A two-dimensional donor with Rashba and Dresselhaus couplings, in a Zeeman field

In effective atomic units, H = ½p² + σ_xp_y − 0.1σ_z − 1/r, with Pauli matrices σ. The Rashba and Dresselhaus constants are 0.5 and 0.5, with x along [110]. Enclose E, the lowest level with J_z = L_z + σ_z/2 ≡ 1/2 mod 2, in the 2D continuum.

Bounds, including intermediate ones, are rounded outwards (lower ones down, upper ones up). Gaps and percentages come from the printed numbers.

Without the attraction, H₀ has the lowest band ½p² − √(p_y² + 0.1²). At its minimum the spin makes an angle with the field whose cosine is 0.1, and the energy is E₀ = −1²/2 − 0.1²/2 = −0.505.

Absorbing the coupling into a matrix gauge field costs at most 1/2, so the diamagnetic inequality gives E ≥ −2 − 0.5 − 0.1 = −2.6. Giving 0.33p² to the attraction puts its lowest level in this sector, n = 1/2, at −2/0.66. Then the band of H₀ − 0.33p² starts at −1²/0.68 − 0.34·0.1²/2 ≥ −1.473. Together, E ≥ −4.504. From above, the trial function e^(−λr) with n, m, spin = 1/2, 0, ↑ has ⟨H⟩ = 0.5λ² − 2λ − 0.1, and λ = 2 gives E ≤ −2.1.

To prove E ≥ ε, show that H − ε has no negative eigenvalue. For a share t of the kinetic energy, write H − ε = [t(p² + λ²)/2 − 1/r] + W. The bracket is diagonal in the Sturmians, which are Coulomb functions with the common exponent λ and ⟨1/r⟩ = 1. Its entries are tλn − 1, with n = radial nodes + |m| + ½, so only the first few are negative. If W ≥ 0, then W ≥ WP(PWP)⁻¹PW for any projector P (Aronszajn), and with P on a few Sturmians that leaves a finite matrix. For one function φ, with w = ⟨s, Wφ⟩ on each Sturmian s, the determinant changes sign, so that one negative eigenvalue is lifted, if ⟨φ, Wφ⟩ + Σw²/(tλn − 1) < 0. Sturmians left out of a table have w = 0.

Take t = 0.54, λ = 2.5 and ε = −2.81. Then the band of H₀ − 0.27p² starts at −1²/0.92 − 0.46·0.1²/2 ≥ −1.08926. That is at least ε + tλ²/2 = −1.1225, so W ≥ 0. For the single Sturmian φ with n, m, spin = 1/2, 0, ↑,
  Wφ = [0.575/r − 0.315 + σ_xp_y − 0.1σ_z]φ.
The table has each operator's element between s and φ at λ = 1. By scaling, w is their sum with the weights −0.315/2.5 = −0.126, 1 and −0.1/2.5 = −0.04, plus 0.575 for s = φ.
s (n, m, spin) | overlap | σ_xp_y | σ_z | w | tλn − 1 | w²/(tλn − 1)
1/2, 0, ↑ | 1/2 | 0 | 1/2 | 0.49200 | −0.325 | −0.74481
3/2, 0, ↑ | −1/2 | 0 | −1/2 | 0.083000 | 1.025 | 0.0067210
3/2, 1, ↓ | 0 | √2/4 | 0 | 0.35355 | 1.025 | 0.12195
3/2, −1, ↓ | 0 | −√2/4 | 0 | −0.35355 | 1.025 | 0.12195
The last column and ⟨φ, Wφ⟩ = 0.49200 add up to −0.0022 < 0. That lifts the bracket's only negative entry, so E ≥ −2.81.

A mixture φ = Σ c·s does better, at t = 0.5, λ = 2.5 and ε = −2.61. Then the band of H₀ − 0.25p² starts at −1²/1 − 0.5·0.1²/2 = −1.0025. That covers ε + tλ²/2 = −1.0475. With ⟨X⟩ for ⟨s, Xφ⟩ at λ = 2.5,
  w = ⟨s, Wφ⟩ = 1.25·n·c − 0.515⟨1⟩ + ⟨σ_xp_y⟩ − 0.1⟨σ_z⟩.
s (n, m, spin) | c | ⟨1⟩ | ⟨σ_xp_y⟩ | ⟨σ_z⟩ | w | tλn − 1 | w²/(tλn − 1)
1/2, 0, ↑ | 15 | 3.200 | −1.414 | 3.200 | 5.993 | −0.375 | −95.78
3/2, 0, ↑ | −1 | −3.600 | 0 | −3.600 | 0.3390 | 0.875 | 0.13
3/2, 1, ↓ | −2 | −1.200 | 5.303 | 1.200 | 2.051 | 0.875 | 4.808
3/2, −1, ↓ | 2 | 1.200 | −5.303 | −1.200 | −2.051 | 0.875 | 4.808
5/2, 0, ↑ | 0 | 0.4000 | 1.414 | 0.4000 | 1.168 | 2.125 | 0.64
5/2, 1, ↓ | 0 | 0.6928 | −0.6124 | −0.6928 | −0.8999 | 2.125 | 0.38
5/2, −1, ↓ | 0 | −0.6928 | 0.6124 | 0.6928 | 0.8999 | 2.125 | 0.38
5/2, 2, ↑ | 0 | 0 | −1.732 | 0 | −1.732 | 2.125 | 1.412
5/2, −2, ↑ | 0 | 0 | −1.732 | 0 | −1.732 | 2.125 | 1.412
Here Σ cw = 81.35 and the last column sums to −81.81. Their total is negative, so E ≥ −2.61.

Now P takes all Sturmians with n ≤ N. The upper bound is Rayleigh–Ritz's in the same shells, with its own λ, and both are checked in interval arithmetic.
N | functions | λ | t | lower | upper | gap/binding | seconds, given λ
1/2 | 1 | 2.4 | 0.56 | −2.82 | −2.10 | 0.35 | 0.009
3/2 | 4 | 2.3 | 0.55 | −2.591 | −2.530 | 0.029 | 0.009
5/2 | 9 | 2.3 | 0.55 | −2.5743 | −2.5695 | 0.0023 | 0.009
9/2 | 25 | 2.3 | 0.55 | −2.5730020 | −2.572980 | 1.1e-5 | 0.01
13/2 | 49 | 2.3 | 0.55 | −2.572996738 | −2.572996649 | 4.3e-8 | 0.01
λ and t are only roughly tuned in each row, so a row can do worse than an earlier bound. The binding energy obeys 2.067996649 ≤ E₀ − E ≤ 2.067996738, and relative gaps use its lower end. The earlier lower bounds fall short of the best upper one by 1.3% (diamagnetic inequality), 93% (shared kinetic energy), 11% (one-function projection) and 1.8% (mixture).

Perturbation theory from −2 adds −0.1 at first order, and −0.5 (|m| = 1) at second order. Its total, −2.6000, is below the best lower bound by 1.3% of the binding energy.

Keeping only the lowest angular momenta, at N = 9/2 and the same λ, with t searched afresh:
max abs(m) | its weight in ψ at N = 13/2 (uncertified) | lower | upper
0 | 0.8628 | −2.80 | −2.09
1 | 0.1276 | −2.588 | −2.540
2 | 0.0090 | −2.57392 | −2.5708
3 | 5.4e-4 | −2.573047 | −2.57285

The best Ritz function's moments (uncertified), with the first trial's in brackets, are ⟨1/r⟩ ≈ 4.04 (4.00), ⟨r⟩ ≈ 0.493 (0.500), ⟨σ_xp_y⟩ ≈ −0.958 (0) and ⟨σ_z⟩ ≈ 0.744 (1.00).

Other levels, bounded the same way:
sector | level | lower | upper | level − E ≥ | ≤
J_z ≡ −1/2 mod 2 | 1 | −2.4301 | −2.4300 | 0.1428 | 0.1430

Varying a factor on the coupling:
factor | E₀ | binding at least | at most
0.3 | −0.1 | 2.0419 | 2.0420
0.7 | −0.2552 | 2.0748 | 2.0749
1 | −0.505 | 2.0679 | 2.0680
1.4 | −0.9826 | 2.0540 | 2.0541
So the binding energy isn't monotonic in it.